Lehmann's bounds on two ¹Ag levels of Li₂H₂⁶⁺ (60° rhombus, R = 1.25 bohr)

Two electrons move in the continuum around fixed nuclei: Li(1), H(1), Li(2) and H(2) go round a rhombus of side R, whose angle at Li(1) is 60°, where R = 1.25. In atomic units Ĥ = h₁ + h₂ + 1/r₁₂, with h = −∇²/2 − 3/r_Li(1) − 1/r_H(1) − 3/r_Li(2) − 1/r_H(2). Energies omit the nuclear repulsion, 1/1.25 + 4·3/1.25 + 9/2.165 ≈ 14.557. The point group is D2h, with Li(1) at (1.08, 0, 0), H(1) at (0, 0.63, 0), Li(2) at (−1.08, 0, 0) and H(2) at (0, −0.63, 0). In the sector ¹Ag (totally symmetric), the levels are E₀ ≤ E₁ ≤ …, with each multiplet counted once. Enclose the lowest few together.

Energy bounds are rounded outwards (lower ones and ρ down, upper ones up), and certified gaps are rounded up. The height above E₀ and its percentage come from the printed bounds.

The states of h below −2.06 are counted by the eigenvalues above 1 of its Birman–Schwinger kernel. Expanding that in 1540 Sturmians, with a bound on the rest, shows that eigenvalue number 18 is at most 0.963, so there are only 17: 5×ag + 3×b₃u + 3×b₂u + 3×b₁u + b₁g + b₂g + b₃g. Gaussian orbitals |i⟩ approximate those, and 3×ag + b₁g + b₂g + 2×b₃u + b₃g + 2×b₁u + b₂u more allow for correlation. Bounds on their residuals prove h ≥ Σ eᵢ|i⟩⟨i| − 2.06(1 − P), where P projects on all 28. These are the main ones used below, with their radius about the centre of charge, their mean inverse distance from each kind of centre (which shows where they sit) and their e:

orbital | √⟨r²⟩ | ⟨1/r_Li(1)⟩ | ⟨1/r_H(1)⟩ | e
1ag | 1.10 | 1.61 | 0.93 | −7.720
1b₃u | 1.18 | 1.78 | 0.82 | −7.451
2ag | 1.05 | 1.10 | 1.23 | −5.082
3ag | 2.0 | 0.63 | 0.62 | −3.295
2b₃u | 2.2 | 0.66 | 0.52 | −2.985
4ag | 1.9 | 0.54 | 0.65 | −2.694

Without repulsion a configuration has its bare energy, the sum of its e. A state with an electron outside P is only known to lie above −7.720 − 2.06 = −9.780, a ceiling on every bound from these orbitals. Bazley's projection restores part of the repulsion: by Cauchy–Schwarz, 1/r₁₂ is at least the operator that is (Q r₁₂ Q)⁻¹ on a set Q of configurations and 0 elsewhere, so that replacement lowers every level.

Alone in Q, a configuration is lifted by 1/⟨r₁₂⟩, which is less than its true ⟨1/r₁₂⟩, while the others stay at their bare energies. The lowest few are:

sector | configuration | bare | ⟨r₁₂⟩ | bare + 1/⟨r₁₂⟩ | ⟨1/r₁₂⟩
¹Ag | (1ag)² | −7.720 − 7.720 = −15.440 | 1.371 | −14.71 | 1.13
¹Ag | (1b₃u)² | −7.451 − 7.451 = −14.902 | 1.435 | −14.21 | 1.22
¹Ag | 1ag 2ag | −7.720 − 5.082 = −12.802 | 1.332 | −12.05 | 1.12
¹Ag | 1ag 3ag | −7.720 − 3.295 = −11.015 | 2.071 | −10.53 | 0.642
¹Ag | 1b₃u 2b₃u | −7.451 − 2.985 = −10.436 | 2.257 | −9.99 | 0.656
¹Ag | 1ag 4ag | −7.720 − 2.694 = −10.414 | 2.064 | −9.93 | 0.568
¹Ag | (2ag)² | −5.082 − 5.082 = −10.164 | 1.354 | −9.43 | 0.997

That projection supplies a ρ ≤ Eₙ. Take the lowest n Ritz functions ψ of K correlated Gaussians, with upper bounds λ and residuals r = (Ĥ − λ)ψ. If their matrix of (Ĥ − x)(Ĥ − ρ) has k negative eigenvalues, then at least k levels lie between x and ρ, so Eₙ₋ₖ > x. That is Lehmann's bound. Even with half its kinetic energy, h is certified to stay above −14.1. So with T the electrons' kinetic energy and any s > 0, Ĥ + c ≥ (T + s)/2 for c = 28.2 + s/2. Dividing the product by Ĥ + c gives a weighted bound, in which (ρ + c)μ takes the place of ‖r‖² when x is near λ, for a certified μ ≥ 2⟨r|(T + s)⁻¹|r⟩. For comparison, "one by one" estimates the gap from applying that to single functions from the top down, each taking as its ρ the better of the result for the level above and Bazley's bound on it.

¹Ag has 8·9/2 (ag⊗ag) + 5·6/2 (b₃u⊗b₃u) + 4·5/2 (b₂u⊗b₂u) + 5·6/2 (b₁u⊗b₁u) + 2·3/2 (b₁g⊗b₁g) + 2·3/2 (b₂g⊗b₂g) + 2·3/2 (b₃g⊗b₃g) = 85 configurations. With Q made from the lowest orbitals:

orbitals | size of Q | E₀ ≥ | E₁ ≥ | E₂ ≥
1 | 1 | −14.902 | −14.711 | −12.802
2 | 2 | −14.751 | −13.789 | −12.802
3 | 4 | −14.744 | −13.733 | −11.935
4 | 5 | −14.743 | −13.731 | −11.929
6 | 7 | −14.742 | −13.727 | −11.927
9 | 13 | −14.734 | −13.701 | −11.921
13 | 23 | −14.733 | −13.696 | −11.883
17 | 36 | −14.733 | −13.687 | −11.868
22 | 52 | −14.726 | −13.657 | −11.855
28 | 85 | −14.723 | −13.599 | −11.798

Take n = 2, ρ = −11.798, s = 5 and c = 30.7. In brackets is each Ritz value's gap to its weighted lower bound, with both rounded outwards:

K | λ₀ | λ₁ | seconds
8 | −14.654 (0.773) | −13.401 (1.537) | 0.6
16 | −14.700 (0.149) | −13.453 (0.359) | 1.3
32 | −14.709 (0.026) | −13.467 (0.057) | 3.6
64 | −14.7106 (0.0029) | −13.4694 (0.0072) | 11
128 | −14.71077 (0.00027) | −13.46963 (0.00069) | 42
256 | −14.710788 (0.000032) | −13.469650 (0.000091) | 170

At K = 256, the certified gaps compare with the estimates from the matrix's diagonal alone:

level | ‖r‖²/(ρ − λ) | unweighted gap | μ(ρ + c)/(ρ − λ) | weighted gap | one by one
E₀ | 0.409/2.912788 ≈ 0.14 | 0.15 | 4.87×10⁻⁶·18.902/2.912788 ≈ 3.2×10⁻⁵ | 0.000032 | 6.8×10⁻⁵
E₁ | 0.526/1.671650 ≈ 0.31 | 0.32 | 8.00×10⁻⁶·18.902/1.671650 ≈ 9.0×10⁻⁵ | 0.000091 | 9.0×10⁻⁵

level | leading configurations (uncertified) | best enclosure | height above E₀
E₀ | (1ag)² 72%, (1b₃u)² 27% | [−14.710820, −14.710788] | —
E₁ | (1b₃u)² 67%, (1ag)² 26% | [−13.469741, −13.469650] | [1.241047, 1.241170] (±0.0050%)